A one-dimensional cluster A₂B₂C with contact forces

The real line holds two bosons A of mass 3, two bosons B of mass 4 and a fixed centre C. H = Σpᵢ²/2mᵢ + Σgᵢⱼδ(xᵢ − xⱼ) over ten pairs (ħ = 1), where g(AA) = −1, g(AB) = 1, g(AC) = −3, g(BB) = 1 and g(BC) = −3. Is A₂B₂C stable, and where is the bottom E of its spectrum?

Decimal bounds, including those on the margin of stability, are rounded outwards (lower ones down, upper ones up). Percentages come from the printed bounds.

A pair of reduced mass μ has the cusp exp(−κ|x|), with κ = −μg: κ(AA) = 1 × 3/2 = 3/2, κ(AB) = −1 × 12/7 = −12/7, κ(AC) = 3 × 3 = 9, κ(BB) = −1 × 2 = −2 and κ(BC) = 3 × 4 = 12. So A₂ is bound at −½ × 3/2 × 1 = −3/4, AC is bound at −½ × 9 × 3 = −27/2 and BC is bound at −½ × 12 × 3 = −18.

Share each particle's kinetic energy equally among its attractive pairs (two for A, one for B), which then have reduced masses μ(AA) = 3, μ(AC) = 6 and μ(BC) = 4. Dropping the AB and BB repulsion leaves E ≥ −Σμg²/2 = −183/2 = −91.5000.

Barta: E is at least the least Hψ/ψ of any positive ψ. The product ψ of the ten cusps cancels every δ, and decays in each gap at the rate a = Σκ of the pairs spanning it. With vᵢ = −∂ᵢ ln ψ/mᵢ, the 16 orderings up to reflection have
ordering | a | v | Hψ/ψ = −Σ½mv² | probability, rounded to sum to 1
AABBC | 99/14, 78/7, 172/7, 42 | −33/14, −19/14, −47/14, −61/14, 0 | −2005/28 | 0.0200
AABCB | 99/14, 78/7, 172/7, 46/7 | −33/14, −19/14, −47/14, 0, 23/14 | −1093/28 | 0.1282
AACBB | 99/14, 78/7, 120/7, 46/7 | −33/14, −19/14, 0, 37/14, 23/14 | −853/28 | 0.1837
ABABC | 99/14, 239/14, 172/7, 42 | −33/14, −5/2, −5/2, −61/14, 0 | −1909/28 | 0.0131
ABACB | 99/14, 239/14, 172/7, 46/7 | −33/14, −5/2, −5/2, 0, 23/14 | −997/28 | 0.0837
ABBAC | 99/14, 239/14, 435/14, 42 | −33/14, −5/2, −7/2, −51/14, 0 | −12787/196 | 0.0103
ABBCA | 99/14, 239/14, 435/14, 99/14 | −33/14, −5/2, −7/2, 0, 33/14 | −10519/196 | 0.0615
ABCAB | 99/14, 239/14, 239/14, 46/7 | −33/14, −5/2, 0, 7/2, 23/14 | −1249/28 | 0.1204
ABCBA | 99/14, 239/14, 239/14, 99/14 | −33/14, −5/2, 0, 5/2, 33/14 | −8167/196 | 0.0559
ACABB | 99/14, 435/14, 120/7, 46/7 | −33/14, 0, 65/14, 37/14, 23/14 | −1681/28 | 0.0659
ACBAB | 99/14, 435/14, 239/14, 46/7 | −33/14, 0, 7/2, 7/2, 23/14 | −1585/28 | 0.0662
BAABC | 46/7, 239/14, 172/7, 42 | −23/14, −7/2, −5/2, −61/14, 0 | −13939/196 | 0.0141
BAACB | 46/7, 239/14, 172/7, 46/7 | −23/14, −7/2, −5/2, 0, 23/14 | −7555/196 | 0.0900
BABAC | 46/7, 239/14, 435/14, 42 | −23/14, −7/2, −7/2, −51/14, 0 | −1909/28 | 0.0111
BACAB | 46/7, 239/14, 239/14, 46/7 | −23/14, −7/2, 0, 7/2, 23/14 | −9319/196 | 0.0648
BBAAC | 46/7, 120/7, 435/14, 42 | −23/14, −37/14, −65/14, −51/14, 0 | −2005/28 | 0.0111
The least value, in AABBC and BBAAC, proves E ≥ −2005/28 ≥ −71.6072. The probabilities go as 1/Πa, halved for ABCBA and BACAB with no separate mirror image, and averaging with their unrounded values gives E ≤ −44.3887.

The v need not be a gradient. Squaring ∂ᵢ + mᵢvᵢ proves E ≥ −max Σ½mv² whenever the separation speeds of two neighbours, before and after their exchange, add up to at least −2g: 2 for AA, −2 for AB, 6 for AC, −2 for BB and 6 for BC. The centre C keeps v = 0. The optimum rounds to this, with v reversed and negated in mirror images.
ordering | v | Σ½mv²
AABBC | −1.97, −0.97, −2.57, −3.57, 0 | 45.9323
AABCB | −2.61, −1.61, −3.17, 0, 2.43 | 46.0139
AACBB | −3.23, −2.23, 0, 2.83, 1.83 | 45.8243
ABABC | −1.85, −1.85, −2.25, −3.63, 0 | 45.9263
ABACB | −2.6, −2.46, −2.9, 0, 2.37 | 46.092
ABBAC | −1.79, −1.84, −2.84, −3.46, 0 | 45.66595
ABBCA | −1.9, −2.24, −3.24, 0, 2.54 | 46.1228
ABCAB | −2.58, −2.86, 0, 3.1, 1.6 | 45.8788
ABCBA | −2.26, −2.76, 0, 2.76, 2.26 | 45.7932
ACABB | −3, 0, 3.77, 2.09, 1.09 | 45.93175
ACBAB | −2.78, 0, 3.14, 2.82, 1.16 | 45.9316
BAABC | −0.96, −2.96, −1.96, −3.54, 0 | 45.8112
BAACB | −1.46, −3.6, −2.6, 0, 2.46 | 45.9464
BABAC | −0.99, −2.94, −2.8, −3.22, 0 | 46.1582
BACAB | −1.68, −3.4, 0, 3.4, 1.68 | 45.9696
BBAAC | −0.86, −1.86, −4, −3, 0 | 45.8984
In AACBB, for instance, AA has 2 × 1 = 2, AC has 2.23 + 3.77 = 6 with ACABB, CB has 2.83 + 3.17 = 6 with AABCB and BB has 2 × (−1) = −2. Hence E ≥ −46.1582.

For an upper bound, let the rate in a gap depend freely on the two groups that it separates: a = 7.6 for A–AB₂C, 7.4 for B–A₂BC, 39.7 for C–A₂B₂, 13.2 for A₂–B₂C, 17.4 for AB–ABC, 29.8 for AC–AB₂, 17.9 for B₂–A₂C and 25.4 for BC–A₂B.
ordering | probability | v | Σ½mv² | contacts Σga
AABBC | 0.0209 | −38/15, −28/15, −3.05, −3.575, 0 | 59.02 | −7.6 + 13.2 + 25.4 − 119.1 = −88.1
AABCB | 0.1122 | −38/15, −28/15, −3.05, 0, 1.85 | 40.30 | −7.6 + 13.2 − 76.2 − 22.2 = −92.8
AACBB | 0.1592 | −38/15, −28/15, 0, 2.625, 1.85 | 35.48 | −7.6 − 39.6 − 53.7 + 7.4 = −93.5
ABABC | 0.0159 | −38/15, −2.45, −8/3, −3.575, 0 | 57.86 | 7.6 + 17.4 + 25.4 − 119.1 = −68.7
ABACB | 0.0851 | −38/15, −2.45, −8/3, 0, 1.85 | 39.14 | 7.6 + 17.4 − 76.2 − 22.2 = −73.4
ABBAC | 0.0135 | −38/15, −2.45, −3.1, −3.3, 0 | 57.19 | 7.6 + 17.4 + 29.8 − 119.1 = −64.3
ABBCA | 0.0706 | −38/15, −2.45, −3.1, 0, 38/15 | 50.48 | 7.6 + 17.4 − 89.4 − 22.8 = −87.2
ABCAB | 0.1242 | −38/15, −2.45, 0, 10/3, 1.85 | 45.14 | 7.6 − 52.2 − 52.2 + 7.4 = −89.4
ABCBA | 0.0605 | −38/15, −2.45, 0, 2.45, 38/15 | 43.26 | 7.6 − 52.2 − 52.2 + 7.6 = −89.2
ACABB | 0.0705 | −38/15, 0, 119/30, 2.625, 1.85 | 53.85 | −22.8 − 89.4 + 17.9 + 7.4 = −86.9
ACBAB | 0.0725 | −38/15, 0, 3.1, 10/3, 1.85 | 52.36 | −22.8 − 89.4 + 17.4 + 7.4 = −87.4
BAABC | 0.0163 | −1.85, −10/3, −8/3, −3.575, 0 | 59.74 | 7.4 − 17.4 + 25.4 − 119.1 = −103.7
BAACB | 0.0874 | −1.85, −10/3, −8/3, 0, 1.85 | 41.02 | 7.4 − 17.4 − 76.2 − 22.2 = −108.4
BABAC | 0.0139 | −1.85, −10/3, −3.1, −3.3, 0 | 59.07 | 7.4 + 17.4 + 29.8 − 119.1 = −64.5
BACAB | 0.0638 | −1.85, −10/3, 0, 10/3, 1.85 | 47.02 | 7.4 − 52.2 − 52.2 + 7.4 = −89.6
BBAAC | 0.0135 | −1.85, −2.625, −119/30, −3.3, 0 | 60.56 | 7.4 + 17.9 − 29.8 − 119.1 = −123.6
The unrounded entries give E ≤ −44.9049, and sums of 3, 8 and 24 such functions, with identical particles told apart and then symmetrized, give −45.0109, −45.1887 and −45.2842 (2.8 s).

Against E ≤ −45.2842, relative gaps are 102% for shared kinetic energy, 58% for Barta and 1.4% for the unrounded v, whose bound is −45.9368 (30 ms). Dropping the AB repulsion lowers that to −62.761. Dropping the BB repulsion lowers that to −49.980. Uncertified, the optimum's multipliers (and the trial state) give probability 0.129 (0.146) to AACBB, 0.115 (0.121) to ABCAB and 0.095 (0.102) to AABCB, the trial state's three likeliest orderings, while ⟨δ⟩ is 4.61 (4.52) for AA, 3.24 (3.53) for AB, 8.20 (8.16) for AC, 3.18 (3.58) for BB and 9.03 (9.15) for BC.

The same bound on the fragments gives thresholds of at least −40.6966 for B + A₂BC, at least −36.1841 for A + AB₂C, at least −32.0637 for B₂ + A₂C, at least −31.5021 for A₂ + B₂C, at least −27.0059 for AB + ABC, at least −18.7501 for BC + A₂B, −27/2 for AC + AB₂ and at least −0.7501 for C + A₂B₂. So A₂B₂C is stable, by at least 4.5876, or about 10% of |E|.